Bounds on the magnetization of the Hubbard model on a chain with pentagons and four sites per cell at n = 7/8

Spin-½ electrons move on an infinite one-dimensional lattice with sites A, B, C and D in each cell. Each cell's bonds, with the far end's cell offset in brackets, are of four types:
  α: A–C
  β: A–D, A–D(1)
  γ: B–C
  δ: C–C(1)
Coordination numbers are 3 for A, 1 for B, 4 for C, and 2 for D.

  H = −Σ_bonds t T_ij + Σ_sites U d_i,

with T_ij = Σ_σ (c†_iσ c_jσ + h.c.), n_i = n_i↑ + n_i↓ and d_i = n_i↑ n_i↓. Here t = 1 and U = 5. There are n = 7/8 electrons per site, or 7/2 per cell. Let m be twice the total Sᶻ per site, and e(m) the lowest energy per site at that m. How large can m be in a ground state, with and without a field term −b m?

Bounds are rounded outwards (lower ones down, upper ones up), the lines' intercepts down and trial values Φ up; a tiny safety margin can shift even round values. Percentages come from the printed numbers, and the percentage of saturation is rounded up.

Lower bounds come from Anderson's argument. In a symmetry-averaged state equivalent terms have equal means, so one cell of H − μ Σ n_i − 2bSᶻ has the same mean as any cluster operator h with the same total coefficient for each type of term. That mean is at least the lowest level of h over all particle numbers, or the sum of these if several clusters share h. The coefficients are optimized on the sites A0 B0 C0 D0 (I) and A0 C0 C1 D1 (II), and then on C0 A1 B1 C1 D1 C2 D2, there with T_ij and S_i·S_j allowed on further pairs (S_i the spin at i), in 2 s a point. Sites are named by position, so B1 is site B of cell 1. Upper bounds are from matrix-product states of bond dimension up to 56. The gap between the two is given relative to the energy 0.711 that the lowest trial state gains over uncorrelated sites, filled at random so as to minimize just the on-site terms. These have energy 0.

At m = 1/8, with sites numbered from 1 as listed, the coefficients on four sites, at μ = 0.39 and b = 0.19, round to
  h on I = −0.3 T_13 − 0.52 T_14 − T_23 + 1.36 d_1 + 5 d_2 + 1.55 d_3 + 1.3 d_4 − 0.15 n_1 − 0.39 n_2 − 0.16 n_3 − 0.13 n_4 − 0.03 Sᶻ_1 − 0.38 Sᶻ_2 − 0.34 Sᶻ_3 − 0.02 Sᶻ_4.
  h on II = −0.7 T_12 − 1.48 T_14 − T_23 + 3.64 d_1 + 2.14 d_2 + 1.31 d_3 + 3.7 d_4 − 0.24 n_1 − 0.28 n_2 + 0.05 n_3 − 0.26 n_4 − 0.35 Sᶻ_1 − 0.05 Sᶻ_2 + 0.01 Sᶻ_3 − 0.36 Sᶻ_4.
With 0, 1, 2, … electrons the lowest levels are about 0.00, −1.50, −2.20, −2.501, −2.499, −1.29, 0.39, 2.46, 7.55 on I; 0.00, −2.10, −3.35, −3.851, −3.854, −2.00, 0.53, 4.17, 9.33 on II. The proved minima give e ≥ [−2.5008 − 3.8537 + 0.39 × 3.5 + 0.19 × 0.5]/4 ≥ −1.224.

At m = 3/4, the coefficients on four sites, at μ = 1.01 and b = 1.35, round to
  h on I = −T_23 + 5 d_2 − 0.11 d_3 − 1.01 n_2 − 0.07 n_3 − 2.7 Sᶻ_2 − 0.71 Sᶻ_3.
  h on II = −T_12 − 2 T_14 − T_23 + 5 d_1 + 3.23 d_2 + 1.88 d_3 + 5 d_4 − 1.01 n_1 − 0.73 n_2 − 0.21 n_3 − 1.01 n_4 − 2.7 Sᶻ_1 − 1.28 Sᶻ_2 − 0.71 Sᶻ_3 − 2.7 Sᶻ_4.
The levels are about 0.00, −2.784, −2.792, −2.797, −2.797, −2.797, −2.797, −2.797, 2.73 on I; 0.00, −4.54, −6.63, −7.066, −7.065, −5.31, −2.39, 1.73, 9.19 on II. The proved minima give e ≥ [−2.7969 − 7.0657 + 1.01 × 3.5 + 1.35 × 3]/4 ≥ −0.570. A separate certificate, not shown, has less rounded coefficients, and its own minima over all particle numbers give −0.567.

The table's other lower bounds, including all those on 7 sites, come from separate certificates that are not shown. Unless stated otherwise, what follows uses the better lower bound in each row. Full polarization is m = 7/8. Each certificate holds at every m, as a line of slope b below e(m).
m | lower bound, 4 sites | lower bound, 7 sites | upper bound | gap | the better bound's line
0 | −1.225 | −0.832 | −0.711 | 17% | −0.832
1/8 | −1.224 | −0.831 | −0.703 | 18% | −0.833 + 0.016m
3/8 | −1.028 | −0.796 | −0.644 | 21% | −0.968 + 0.458m
1/2 | −0.894 | −0.732 | −0.601 | 18% | −1.01 + 0.555m
5/8 | −0.736 | −0.643 | −0.558 | 12% | −1.33 + 1.098m
3/4 | −0.567 | −0.491 | −0.437 | 7.6% | −1.439 + 1.263m
7/8 | −0.371 | −0.327 | −0.296 | 4.4% | –
At full polarization any large enough b will do, so no line is listed.

Without a field, no line may lie above a trial energy at the ground state's m. Here the state with m = 0 reaches −0.711, so m ≤ (−0.711 + 1.010)/0.555 ≤ 0.54. That is 62% of saturation at most. By convexity and spin reversal e(0) is the minimum, so full polarization costs at least −0.327 + 0.711 = 0.384 and at most −0.296 + 0.832 = 0.536 per site. To beat the state with m = 5/8, saturation needs b ≥ (−0.327 + 0.558)/0.25 ≥ 0.924.

In a field, m minimizes e − bm. A line a + sm and a trial value Φ of e − bm then require a + (s − b)m ≤ Φ.
  At b = 0.3 the state with m = 3/8 reaches −0.756, so m ≤ (−0.756 + 1.439)/(1.263 − 0.3) ≤ 0.71.
  At b = 0.5 the state with m = 5/8 reaches −0.870, so m ≥ (−0.870 + 0.833)/(0.016 − 0.5) ≥ 0.07 and m ≤ (−0.870 + 1.439)/(1.263 − 0.5) ≤ 0.75.
  At b = 0.8 the state with m = 5/8 reaches −1.058, so m ≥ (−1.058 + 0.833)/(0.016 − 0.8) ≥ 0.28 and m ≤ (−1.058 + 1.439)/(1.263 − 0.8) ≤ 0.83.
  At b = 1 the state with m = 3/4 reaches −1.187, so m ≥ (−1.187 + 0.968)/(0.458 − 1) ≥ 0.40.

Convexity also brackets the field that holds a given m between chords (lower limits under 0.01 are left out):
  m = 1/8: b ≤ (−0.558 + 0.831)/0.5 ≤ 0.55
  m = 3/8: b ≤ (−0.558 + 0.796)/0.25 ≤ 0.96
  m = 1/2: b ≤ (−0.296 + 0.732)/0.375 ≤ 1.17
  m = 5/8: b ≥ (−0.643 + 0.703)/0.5 ≥ 0.12 and b ≤ (−0.296 + 0.643)/0.25 ≤ 1.39
  m = 3/4: b ≥ (−0.491 + 0.558)/0.125 ≥ 0.53 and b ≤ (−0.296 + 0.491)/0.125 ≤ 1.56